Three charges in a plane, odd under reflection: a lower bound from the local energy, built term by term

Particles 1, 2 and 3 move in the xy plane with masses 1, 1 and 1 and charges −1, −1 and 4, and their centre of mass is at rest. The distances of 1 and 2 from 3 are a and b, and from each other u. Throughout, ∇² stands for Σ∇ᵢ²/mᵢ and ∇f·∇g for Σ∇ᵢf·∇ᵢg/mᵢ, summed over the moving particles. E is the lowest level with orbital angular momentum 0 whose spatial wave function is odd under y → −y. In units with ħ = 1, in which the Coulomb energy of unit charges at unit distance is 1,
  H = −∇²/2 + V, with V = −4/a − 4/b + 1/u.
A large variational calculation gives E ≈ −3.12338 (computed), and the continuum for this symmetry starts at −16/9 (the symmetry rules out s orbitals). The task is to prove a lower bound without a basis set.

Use Hylleraas's coordinates s = a + b, t = a − b and u. Let p = ab, and let c = (a² + b² − u²)/(2ab) be the cosine of the angle at 3. So V = 1/u − 4s/p, and the configurations are |t| ≤ u ≤ s. The Cartesian coordinates x₁, y₁, x₂, y₂ are measured from 3. The lowest state is unique and has no nodes beyond those that its symmetry forces, so it is χ times a function of s, t and u that is even in t, where χ = x₁y₂ − y₁x₂. As ∇²χ = 0, ∇²(χf) = χΔf, where Δf = ∇²f + 2∇χ·∇f/χ. Then
  |∇s|² = 4 + 2c, |∇t|² = 4 − 2c, |∇u|² = 2, ∇s·∇t = 0, ∇s·∇u = s(1 − c)/u, ∇t·∇u = t(1 + c)/u, Δs = 6s/p, Δt = −6t/p, Δu = 6/u.

The local energy of φ = χ exp(−S) is
  W = Hφ/φ = V + ΔS/2 − |∇S|²/2.
For any state ψ of this form, integration by parts gives ⟨ψ|H − W|ψ⟩ = ∫|∇ψ − ψ∇φ/φ|²/2 ≥ 0, so E ≥ inf W (Barta's inequality). Here S must be finite inside the region. It may have cusps, but no kink across a surface, which would add a delta function to W. W is concave in the coefficients of S, so optimizing them is a convex problem with one constraint for each configuration, and only a few constraints are active. Adding a multiple of f to S changes W at the rate Δf/2 − ∇S·∇f. It can raise the best bound by at most its coefficient times the sum of these rates, weighted by the active constraints' Lagrange multipliers. Limits are for ε → 0⁺. Where W diverges, the constraint is that its leading coefficient is not negative, and the rates are those of that coefficient. The rates use the printed coefficients. Multipliers and optimized values are only computed. The multipliers add up to 1, apart from those where W diverges, and negligible ones are left out. “Proved” means that W ≥ the bound, with its denominators cleared, was verified rigorously for all configurations by Bernstein subdivision. Proved bounds are rounded down, and the gaps and their percentages come from the bounds and E as printed.

Start with S = αs + βu, for which
  W = (3β + 1)/u − 2α² − β² − αβs(1 − c)/u + (3α − 4)s/p − α²c.
With β = 0 and α = 1.34, E ≥ −5.4 is proved, which leaves a gap of 2.3 to the computed E.
At the optimum, the active constraints are:
  (1) s = 2/ε, t = 1/ε, u = 1/ε (both far away, in line on the same side of 3): W → −3α² − β², multiplier 1
  (2) s = 2 + ε, t = 2, u = 2 (particle 2 at 3, in line on the same side of 3): εW → 6α − 8, multiplier 1.3

Each new term comes from a scan of simple ones, with constants sized from the variational wave function. Every candidate in turn is added, with all the coefficients roughly optimized, and one is picked by how much of the gap it closes, with a penalty for a long Δf. The other candidates shown are sampled afterwards, favouring those that gain, but leaving out any that beat it or nearly tie. Pairs of the candidates shown are tried too, though some may be skipped. A pair is kept only if it looks clearly better than those tried that include the term picked and have no tiny coefficient. The search also tries dropping a term that it added earlier, or changing any constant in it. These tries are reported only when they are adopted.

Round 1. About 90 candidates are tried for a term γf, including these:
  f = st²/(s² + t²), Δf = 4s(s⁶ − 21s⁴t² + 2s⁴u² − 13s²t⁴ − 8s²t²u² + 9t⁶ + 6t⁴u²)/((s² + t²)³(s² − t²)).
  f = t²u/s², Δf = 2t²(3 + 4c)/(s²u) + 4u(2 − c)/s² + 12t²u(2 + c)/s⁴ − 24t²u/(s²p).
  f = u³/(10 + s)², Δf = 30u/(10 + s)² + 12su(c − 1)/(10 + s)³ − 12su³/(p(10 + s)³) + 12u³(2 + c)/(10 + s)⁴.
  f = t²u/(1 + s)³, Δf = 2t²(5 + 2c)/(u(1 + s)³) + 4u(2 − c)/(1 + s)³ − 12t²u/(p(1 + s)³) + 6st²(c − 1)/(u(1 + s)⁴) − 18st²u/(p(1 + s)⁴) + 24t²u(2 + c)/(1 + s)⁵.
  f = t²/s, Δf = 4(2 − c)/s + 4t²(2 + c)/s³ − 18t²/(sp).
  f = ln(5 + a) + ln(5 + b), Δf = 6/(a(5 + a)) − 2/(5 + a)² + 6/(b(5 + b)) − 2/(5 + b)².
  f = 1/(5 + s + u), Δf = −6/(u(5 + s + u)²) − 6s/(p(5 + s + u)²) + 4(3 + c)/(5 + s + u)³ + 4s(1 − c)/(u(5 + s + u)³).
With all the coefficients optimized again:
  f | rates at (1), (2) | weighted sum | best γ | bound
  st²/(s² + t²) | 0.96, −3 | −2.9 | −0.19 | −4.87
  t²u/s² | 2.0, −24 | −29 | −0.060 | −4.91
  u³/(10 + s)² | 2.0, −0.056 | 1.9 | no gain (meaning under about 1% of what is left to gain)
  t²u/(1 + s)³ | 0, −3.6 | −4.7 | no gain
  t²/s | 2.0, −18 | −21 | −0.078 | −4.54
  ln(5 + a) + ln(5 + b) | 0, 1.2 | 1.6 | 8.9 | −3.63
  1/(5 + s + u) | 0, −0.074 | −0.096 | no gain
Keep ln(5 + a) + ln(5 + b), so that S = αs + βu + γ(ln(5 + a) + ln(5 + b)).
With γ = 9, β = 0.5 and α = −0.3, E ≥ −3.66 is proved, which leaves a gap of 0.54.
At the optimum, the active constraint is:
  (1) s = 2.74, t = 1.38, u = 1.84 (62° apart as seen from 3): multiplier 1

Round 2. About 90 candidates are tried for a term δf, including these:
  f = t²/(3 + t²), Δf = 4(2 − c)/(3 + t²) − 12t²/(p(3 + t²)) + 20t²(c − 2)/(3 + t²)² + 12t⁴/(p(3 + t²)²) + 16t⁴(2 − c)/(3 + t²)³.
  f = t²/u, Δf = −2t²(3 + 2c)/u³ + 4(2 − c)/u − 12t²/(up).
  f = st²/(10 + s² + t²), Δf = 4s(2 − c)/(10 + s² + t²) − 6st²/(p(10 + s² + t²)) + 8st²(c − 8)/(10 + s² + t²)² − 12s³t²/(p(10 + s² + t²)²) + 12st⁴/(p(10 + s² + t²)²) + 16s³t²(2 + c)/(10 + s² + t²)³ + 16st⁴(2 − c)/(10 + s² + t²)³.
  f = u², Δf = 16. It makes ε²W → −4δ² at s = 1/ε, t = 0, u = 1/ε, so δ = 0.
  f = t²/(5 + s + u), Δf = 4(2 − c)/(5 + s + u) − 12t²/(p(5 + s + u)) − 2t²(5 + 2c)/(u(5 + s + u)²) − 6st²/(p(5 + s + u)²) + 4st²(1 − c)/(u(5 + s + u)³) + 4t²(3 + c)/(5 + s + u)³.
  f = u²/(3 + s²), Δf = 16/(3 + s²) + 8s²(c − 1)/(3 + s²)² − 4u²(2 + c)/(3 + s²)² − 12s²u²/(p(3 + s²)²) + 16s²u²(2 + c)/(3 + s²)³.
  f = u²/(3 + s)³, Δf = 16/(3 + s)³ + 12s(c − 1)/(3 + s)⁴ − 18su²/(p(3 + s)⁴) + 24u²(2 + c)/(3 + s)⁵.
With all the coefficients optimized again:
  f | rate at (1) | best δ | bound
  t²/(3 + t²) | −1.3 | −0.034 | −3.61
  t²/u | −3.1 | −0.082 | −3.41
  st²/(10 + s² + t²) | −0.93 | −0.22 | −3.51
  t²/(5 + s + u) | −0.57 | −0.29 | −3.50
  u²/(3 + s²) | 0.32 | 0.54 | −3.47
  u²/(3 + s)³ | 0.018 | 9.9 | −3.47
Keep t²/u, so that S = αs + βu + γ(ln(5 + a) + ln(5 + b)) + δt²/u.
With δ = −0.08, γ = 2.5, β = 0.4 and α = 0.7, E ≥ −3.42 is proved, which leaves a gap of 0.30.
At the optimum, the active constraints are:
  (1) s = 2.52, t = 0.03, u = 1.55 (76° apart as seen from 3): multiplier 0.85
  (2) s = 4.6, t = 3.77, u = 3.77 (in line on the same side of 3): multiplier 0.15
  (3) s = ε, t = 0, u = ε (both at 3, in line on opposite sides of 3): εW → 12α + 3β + 2.4γ + 6δ − 15, multiplier 0.03
Constraint (2) lies on u = t, where
  W = (3β − 3δ + 1)/t + 12γ/((10 + s − t)(s − t)) − 4γ/(10 + s − t)² + 6γ/((5 + 0.5s + 0.5t)(s + t)) − γ/(5 + 0.5s + 0.5t)² + 4(3α − 4)s/(s² − t²) − 24δt/(s² − t²) − 3(α + γ/(10 + s − t) + 0.5γ/(5 + 0.5s + 0.5t))² − (β + δ − γ/(10 + s − t) + 0.5γ/(5 + 0.5s + 0.5t))².

Round 3. About 90 candidates are tried for a term ηf, including these:
  f = u²/(s + u), Δf = 16/(s + u) + 4s(c − 1)/(s + u)² − 14u/(s + u)² − 6su²/(p(s + u)²) + 4su(1 − c)/(s + u)³ + 4u²(3 + c)/(s + u)³.
  f = t²u/s².
  f = u²/(3 + s²).
  f = u²/s, Δf = 4(3 + c)/s + 4u²(2 + c)/s³ − 6u²/(sp).
With all the coefficients optimized again:
  f | rates at (1), (2), (3) | weighted sum | best η | bound
  u²/(s + u) | 0.17, 0.15, −0.75 | 0.14 | 0.86 | −3.321
  t²u/s² | 0.86, −7.6, 6 | −0.23 | no gain
  u²/(3 + s²) | 0.23, 0.21, 0 | 0.23 | 0.14 | −3.379
  u²/s | 0.85, 0.84, −6 | 0.67 | 0.072 | −3.367
Keep u²/(s + u), so that S = αs + βu + γ(ln(5 + a) + ln(5 + b)) + δt²/u + ηu²/(s + u).
With η = 0.8, δ = −0.05, γ = 5, β = −0.2 and α = 0.44, E ≥ −3.329 is proved, which leaves a gap of 0.21.
At the optimum, the active constraints are:
  (1) s = 2.84, t = 0.02, u = 1.54 (66° apart as seen from 3): multiplier 0.92
  (2) s = 2.64, t = 2.31, u = 2.64 (in line on opposite sides of 3): multiplier 0.08

Round 4. Try other constants in the term ln(5 + a) + ln(5 + b), written as ln(k + a) + ln(k + b):
  k = 1: −3.311
  k = 2: −3.288
  k = 10: −3.346
Keep k = 2, so that S = αs + βu + γ(ln(2 + a) + ln(2 + b)) + δt²/u + ηu²/(s + u).
With η = 0.9, δ = −0.06, γ = 1.2, β = −0.24 and α = 0.884, E ≥ −3.294 is proved, which leaves a gap of 0.17.
At the optimum, the active constraints are:
  (1) s = 2.89, t = 0, u = 1.46 (61° apart as seen from 3): multiplier 0.67
  (2) s = 3.57, t = 2.52, u = 2.93 (72° apart as seen from 3): multiplier 0.21
  (3) s = 1.68, t = 0.9, u = 1.68 (in line on opposite sides of 3): multiplier 0.12

Round 5. About 80 candidates are tried for a term ζf, including these:
  f = t²/(5 + u), Δf = 4(2 − c)/(5 + u) − 12t²/(p(5 + u)) − 2t²(5 + 2c)/(u(5 + u)²) + 4t²/(5 + u)³.
  f = t², Δf = 8 − 12t²/p − 4c. It makes ε²W → −4ζ² at s = 2/ε, t = 1/ε, u = 1/ε, so ζ = 0.
  f = ln(2 + u), Δf = 6/(u(2 + u)) − 2/(2 + u)².
  f = st²/(10 + s² + t²).
  f = ln(20 + u²), Δf = 16/(20 + u²) − 8u²/(20 + u²)².
With all the coefficients optimized again:
  f | rates at (1), (2), (3) | weighted sum | best ζ | bound
  t²/(5 + u) | 0.47, −2.4, −0.30 | −0.23 | −0.075 | −3.280
  ln(2 + u) | 0.028, −0.14, −0.43 | −0.062 | −0.49 | −3.267
  st²/(10 + s² + t²) | 0.48, −2.2, −0.21 | −0.17 | −0.099 | −3.280
  ln(20 + u²) | 0.12, −0.073, −0.13 | 0.049 | 0.98 | −3.260
Keep ln(20 + u²), so that S = αs + βu + γ(ln(2 + a) + ln(2 + b)) + δt²/u + ηu²/(s + u) + ζ ln(20 + u²).
With ζ = 1, η = 0.7, δ = −0.075, γ = 1.04, β = −0.28 and α = 0.9, E ≥ −3.264 is proved, which leaves a gap of 0.14.
At the optimum, the active constraints are:
  (1) s = 2.62, t = 0, u = 1.45 (67° apart as seen from 3): multiplier 0.62
  (2) s = 4.45, t = 3.24, u = 3.8 (81° apart as seen from 3): multiplier 0.35
  (3) s = 0.7, t = 0, u = 0.7 (in line on opposite sides of 3): multiplier 0.03
  (4) s = 2 + ε, t = 0, u = ε (particles 1 and 2 together): εW → 3β + 2δ + 1, multiplier 0.043
Constraint (3) lies on s = u, t = 0, where
  W = 3(16α + 4β + 8δ − η − 20)/(4u) + 12γ/(u(2 + 0.5u)) − 2γ/(2 + 0.5u)² + 8ζ/(20 + u²) − 4ζu²/(20 + u²)² − (α + β + 0.5η + γ/(2 + 0.5u) + 2ζu/(20 + u²))².

Round 6. About 80 candidates are tried for a term κf, including these:
  f = t²u/(10 + s)³, Δf = 2t²(5 + 2c)/(u(10 + s)³) + 4u(2 − c)/(10 + s)³ − 12t²u/(p(10 + s)³) + 6st²(c − 1)/(u(10 + s)⁴) − 18st²u/(p(10 + s)⁴) + 24t²u(2 + c)/(10 + s)⁵.
  f = t²/s.
  f = ln(3 + s²), Δf = 4(2 + c)/(3 + s²) + 12s²/(p(3 + s²)) − 8s²(2 + c)/(3 + s²)².
  f = t²/(10 + s), Δf = 4(2 − c)/(10 + s) − 12t²/(p(10 + s)) − 6st²/(p(10 + s)²) + 4t²(2 + c)/(10 + s)³.
  f = st²/(30 + s² + t²), Δf = 4s(2 − c)/(30 + s² + t²) − 6st²/(p(30 + s² + t²)) + 8st²(c − 8)/(30 + s² + t²)² − 12s³t²/(p(30 + s² + t²)²) + 12st⁴/(p(30 + s² + t²)²) + 16s³t²(2 + c)/(30 + s² + t²)³ + 16st⁴(2 − c)/(30 + s² + t²)³.
With all the coefficients optimized again:
  f | rates at (1), (2), (3), (4) | weighted sum | best κ | bound
  t²u/(10 + s)³ | 0.0023, −0.029, 0.0034, 0 | −0.0086 | −6.8 | −3.239
  t²/s | 1.2, −4.6, 8.6, 0 | −0.61 | −0.019 | −3.254
  ln(3 + s²) | −0.76, 0.16, 6.1, 0 | −0.23 | −0.14 | −3.239
  t²/(10 + s) | 0.26, −1.5, 0.56, 0 | −0.35 | −0.21 | −3.227
  st²/(30 + s² + t²) | 0.23, −1.5, 0.14, 0 | −0.38 | −0.27 | −3.206
Keep st²/(30 + s² + t²), so that S = αs + βu + γ(ln(2 + a) + ln(2 + b)) + δt²/u + ηu²/(s + u) + ζ ln(20 + u²) + κst²/(30 + s² + t²).
With κ = −0.27, ζ = 2.1, η = 0.47, δ = −0.038, γ = 1.04, β = −0.308 and α = 0.856, E ≥ −3.208 is proved, which leaves a gap of 0.085.
At the optimum, the active constraints are:
  (1) s = 3.27, t = 1.13, u = 2.28 (80° apart as seen from 3): multiplier 0.59
  (2) s = 2.56, t = 0.96, u = 1.68 (71° apart as seen from 3): multiplier 0.34
  (3) s = 2.17, t = 0.05, u = 1.13 (63° apart as seen from 3): multiplier 0.07
  (4) s = 2 + ε, t = 0, u = ε (particles 1 and 2 together): εW → 3β + 2δ + 1, multiplier 0.072
  (5) s = ε + ε², t = ε, u = ε (both at 3, in line on the same side of 3): ε²W → 6α + 3γ − 12δ − 3η/2 − 8, multiplier 0.056
  (6) s = ε, t = 0, u = ε (both at 3, in line on opposite sides of 3): εW → 12α + 3β + 6γ + 6δ − 3η/4 − 15, multiplier 0.018

Round 7. About 45 candidates are tried for a term νf, including these:
  f = ln(3 + s − u), Δf = −6/(u(3 + s − u)) + 6s/(p(3 + s − u)) − 2(3 + c)/(3 + s − u)² + 2s(1 − c)/(u(3 + s − u)²).
  f = u³/(1 + s)², Δf = 30u/(1 + s)² + 12su(c − 1)/(1 + s)³ − 12su³/(p(1 + s)³) + 12u³(2 + c)/(1 + s)⁴.
  f = ln(0.5 + u), Δf = 6/(u(0.5 + u)) − 2/(0.5 + u)².
  f = ln(0.5 + a) + ln(0.5 + b), Δf = 6/(a(0.5 + a)) − 2/(0.5 + a)² + 6/(b(0.5 + b)) − 2/(0.5 + b)².
With all the coefficients optimized again:
  f | rates at (1), (2), (3), (4), (5), (6) | weighted sum | best ν | bound
  ln(3 + s − u) | −0.19, −0.18, −0.48, −0.6, 2, 3 | −0.084 | −0.52 | −3.187
  u³/(1 + s)² | 0.45, 0.90, 1.1, 0, 0, 0 | 0.65 | 0.030 | −3.190
  ln(0.5 + u) | −0.37, −0.15, 0.30, 6, 0, 6 | 0.29 | 0.10 | −3.196
  ln(0.5 + a) + ln(0.5 + b) | −0.85, −0.48, −0.95, 0, 12, 24 | 0.37 | 0.072 | −3.196
Keep ln(3 + s − u), so that S = αs + βu + γ(ln(2 + a) + ln(2 + b)) + δt²/u + ηu²/(s + u) + ζ ln(20 + u²) + κst²/(30 + s² + t²) + ν ln(3 + s − u).
With ν = −0.5, κ = −0.22, ζ = 2.3, η = 0.227, δ = −0.036, γ = 1.15, β = −0.309 and α = 0.91, E ≥ −3.191 is proved, which leaves a gap of 0.068.

In all, S = 0.91s − 0.309u + 1.15(ln(2 + a) + ln(2 + b)) − 0.036t²/u + 0.227u²/(s + u) + 2.3 ln(20 + u²) − 0.22st²/(30 + s² + t²) − 0.5 ln(3 + s − u)
gives E ≥ −3.191. The gap is 3.0% of the first one, and 5.0% of the binding energy. Optimized, all the terms give −3.187, and leaving out one that was added earlier would give:
  without ln(2 + a) + ln(2 + b): −3.48
  without t²/u: −3.225
  without u²/(s + u): −3.202
  without ln(20 + u²): −3.282
  without st²/(30 + s² + t²): −3.243